Weighted clusters for the spin-1/2 Heisenberg model in a field on a 1/4-depleted body-centred cubic lattice, J = (1, 1), h = 1

Spins 1/2 sit on an infinite body-centred cubic lattice with 1/4 of its sites removed. Its 3D cell has three sites (A1, A2, B), and A2(1,0,0) is A2 shifted by (1,0,0) cells. Each cell's eight bonds form two symmetry classes:
class 1, J₁ = 1: A1–A2, A1–A2(1,0,0), A1–A2(0,−1,0), A1–A2(1,−1,0) (making sheets)
class 2, J₂ = 1: A1–B(0,0,1), A1–B(1,0,1), A2–B, A2–B(1,0,0) (making one-dimensional strands)
H = Σ J Sᵢ·Sⱼ − h Σ Sᶻᵢ counts each bond once, with h = 1 and ħ = 1. Bound the ground-state energy per site, e.

Bounds are rounded outwards (lower ones down, upper ones up), and the levels in the term-by-term sum down. Unless stated otherwise, gaps and percentages come from the printed numbers.

Let c₁, c₂ be the means of ⟨S·S⟩ over each class and m(A), m(B) those of ⟨Sᶻ⟩ over each letter's sites. Then e = (4/3)c₁ + (4/3)c₂ − (2/3)m(A) − (1/3)m(B). Let each bond take the field (1/6)|J| from an A site and 0.25 |J| from a B site. One bond splits by its total Sᶻ, with levels −0.75, 0.25, 1/12, 5/12 in class 1; −0.25 ± √(0.5² + (1/24)²), 1/24, 11/24 in class 2. Term by term, e ≥ −(4/3) × 0.75 − (4/3) × 0.7518 = −2.0024.

Any state bounds e from above. These repeat a unit along the given cell vectors, perhaps with commuting or disjoint gates on top, so that interval arithmetic can evaluate them on the infinite lattice.
optimized unit | repeated by | e ≤
six unentangled spins | (1,0,0) (1,−1,−2) (0,1,0) | −0.7181
six spins with 16 commuting gates exp(−iθSᶻSᶻ), one a bond, in local axes | (1,0,0) (1,−1,−2) (0,1,0) | −0.8408
one 15-site and one 9-site cluster | (2,1,0) (2,−1,0) (1,−1,−2) | −0.7933
one 14-site and one 10-site cluster joined by five 4-site and one 3-site gate | (2,0,0) (1,−1,−2) (0,2,0) | −0.8348

For Anderson's cluster bound, spread one cell's total couplings, 4 for c₁, 4 for c₂, −2 for m(A) and −1 for m(B), over the matching terms in a cluster, to make an operator W. Averaged over its symmetry copies, ⟨W⟩ = 3e in the ground state, so e ≥ λ/3 for its lowest eigenvalue λ. The weights can be tuned, and other terms added with weights that cancel over equivalent places, since neither changes that average. These are six of 50 clusters tried with tuned weights, each the best trade-off of bound and simplicity in its size range, except V, picked as a weaker contrast:
I, a class-2 bond with four of its eight neighbours: A1, B(0,0,1), A1(−1,0,0), B(1,0,1), A2, A2(0,−1,0)
II, A1 with its six neighbours and one further site: A1, B(0,0,1), B(1,0,1), A2(0,0,1), A2, A2(1,0,0), A2(0,−1,0), A2(1,−1,0)
III, a class-2 bond with its eight neighbours: A1, B(0,0,1), B(1,0,1), A2(0,0,1), A1(−1,0,0), A2(−1,0,1), A2, A2(0,−1,0), A2(1,0,0), A2(1,−1,0)
IV, A1 with its six neighbours and five further sites: A1, B(0,0,1), B(1,0,1), A2(0,0,1), A1(1,0,0), A1(−1,0,0), A2(1,0,1), A2(−1,0,1), A2, A2(1,0,0), A2(0,−1,0), A2(1,−1,0)
V, a class-2 square with eight of its twelve neighbours: A1, B(0,0,1), A2(0,0,1), B(1,0,1), A2, A1(0,0,1), A2(1,0,0), A2(0,−1,0), A1(−1,0,1), A1(0,1,1), A2(1,−1,0), A1(−1,1,1)
VI, A1 with its six neighbours and seven further sites: A1, B(0,0,1), B(1,0,1), A2(0,0,1), A1(1,0,0), A1(−1,0,0), A2, A2(1,0,0), A2(0,−1,0), A2(1,−1,0), B(1,0,0), B(1,−1,0), A2(1,0,1), A2(−1,0,1)

The table has certified lower bounds on e, with the number of free weights in brackets. The gap is from a row's best bound to the best trial state's energy, relative to that energy's magnitude, 0.8408.
cluster | sites | bonds by class | equal weights | tuned weights | added pair terms | added three-site terms | gap | seconds
I | 6 | 4+3 | −1.2083 | −1.0455 (6) | −1.0445 (12) | −1.0441 (22) | 24% | 0.6
II | 8 | 4+4 | −1.2309 | −0.9529 (3) | −0.9529 (5) | −0.9526 (9) | 13% | 1
III | 10 | 6+6 | −1.1211 | −0.9389 (13) | −0.9323 (47) | −0.9284 (179) | 10% | 45
IV | 12 | 8+8 | −1.0572 | −0.9325 (8) | −0.9243 (30) | −0.9190 (126) | 9.3% | 51
V | 12 | 8+4 | −1.2500 | −0.9388 (1) | none free | none free | 12% | 1
VI | 14 | 8+12 | −1.0507 | −0.9288 (10) | −0.9140 (38) | not run | 8.7% | 12
On VI, tuned weights close 58% of the gap from −1.0507 and added pair terms 7.1%.

Number the sites of IV from 1 to 12. Each row's terms share its weight evenly.
for | terms | equal weight | mean in a ground state of that W | tuned weight
c₁ | 1–9, 1–10, 1–11, 1–12 | 2 | −0.332 | 3.95
c₁ | 5–10, 5–12, 6–9, 6–11 | 2 | −0.452 | 0.05
c₂ | 1–2, 1–3 | 1 | −0.263 | 2.75
c₂ | 2–4, 3–4 | 1 | −0.380 | 0.45
c₂ | 2–6, 3–5 | 1 | −0.279 | 0.4
c₂ | 2–8, 3–7 | 1 | −0.343 | 0.4
m(A) | 1 | −0.2 | −0.225 | −1.32
m(A) | 4 | −0.2 | −0.102 | −0.11
m(A) | 5, 6 | −0.4 | −0.194 | −0.09
m(A) | 7, 8 | −0.4 | 0.040 | −0.08
m(A) | 9, 10, 11, 12 | −0.8 | 0.293 | −0.4
m(B) | 2, 3 | −1 | 0.231 | −1
Equal weights let m(A) be −0.225 on site 1 but 0.293 on the equivalent site 9. Tuning gives these two terms the weights −1.3 and −0.10, and both means become 0.051 in a mixture of the tuned W's lowest states. For total Sᶻ = −1, 0, 1, 2, 3, W's lowest levels are −2.7500, −2.7971, −2.7976, −2.7611, −2.6840, and no other sector goes below the least of them. With these rounded weights, interval Cholesky factorization proves W ≥ −2.7977, so e ≥ −0.9326. The table's −0.9325 comes from a separate certificate, with the weights tuned to seven decimals.

That optimum still tells apart operators that the lattice makes equivalent. Added terms equalize the sets (a), (b) and (c) in turn, each the best of up to four tried, using five of the 22 further free weights.
set | added terms | mean just before its turn | weight
(a) | SˣSˣ + SʸSʸ on 1–5, 1–6 | 0.192 | −0.88
(a) | SˣSˣ + SʸSʸ on 4–7, 4–8 | 0.224 | −0.11
(a) | SˣSˣ + SʸSʸ on 9–10, 11–12 | 0.233 | 0.99
(b) | SˣSˣ + SʸSʸ on 1–4 | 0.186 | −0.14
(b) | SˣSˣ + SʸSʸ on 5–7, 6–8 | 0.225 | 0.14
(c) | Sᶻ₁Sᶻ₅, Sᶻ₁Sᶻ₆ | 0.048 | −0.5
(c) | Sᶻ₄Sᶻ₇, Sᶻ₄Sᶻ₈ | 0.050 | −0.22
(c) | Sᶻ₉Sᶻ₁₀, Sᶻ₁₁Sᶻ₁₂ | 0.061 | 0.72
The twelve earlier weights are now 4.01, −0.01, 2.76, 0.46, 0.37, 0.41, −1.24, −0.13, −0.12, −0.1, −0.41, −1. With this rounding, W ≥ −2.7802, so e ≥ −0.9268, a gain of 0.0058. With unrounded weights, the three steps bring 44%, 17% and 39% of the gain. The table's −0.9243 comes from a separate certificate, with all 30 free weights tuned to seven decimals.

The best lower bound is the table's entry for VI with added pair terms, whose certificate isn't printed. So −0.9140 ≤ e ≤ −0.8408, which is 0.1227 to 0.1959 below the unentangled state's −0.7181. Diagonalizing 12 sites with periods (2,1,0) (1,0,1) (1,−1,−1) gives an uncertified −0.6850, which the upper bound rules out for the infinite lattice.
uncertified mean | optimum of cluster VI | best trial state | difference × coefficient in e
c₁ | −0.3126 | −0.2831 | 0.0393
c₂ | −0.3257 | −0.2859 | 0.0531
m(A) | 0.0386 | 0.0522 | −0.0091
m(B) | 0.1111 | 0.1422 | −0.0104
The last column adds up to 0.0729, which differs from cluster VI's gap of 0.0732 owing to rounding.

Retuning cluster IV, without added terms, at other values of h gives these bounds, beside its uncertified means:
h | e ≥ | c₁ | c₂ | m(A) | m(B)
0.25 | −0.9009 | −0.32 | −0.36 | 0.005 | 0.03
0.5 | −0.9061 | −0.32 | −0.35 | 0.02 | 0.06
0.75 | −0.9165 | −0.32 | −0.34 | 0.03 | 0.09
1.25 | −0.9546 | −0.31 | −0.31 | 0.07 | 0.16
1.5 | −0.9804 | −0.32 | −0.29 | 0.07 | 0.19
2 | −1.0479 | −0.30 | −0.24 | 0.11 | 0.26
Used as a trial state at another h, the original ground state has energy e + (−(2/3)m(A) − (1/3)m(B))(h − 1), which can't be below that row's bound. Since e ≤ −0.8408, h = 2 gives (2/3)m(A) + (1/3)m(B) ≤ (−1.0479 + 0.8408)/(−1) ≤ 0.208 and h = 0.25 gives (2/3)m(A) + (1/3)m(B) ≥ (−0.9009 + 0.8408)/0.75 ≥ −0.081.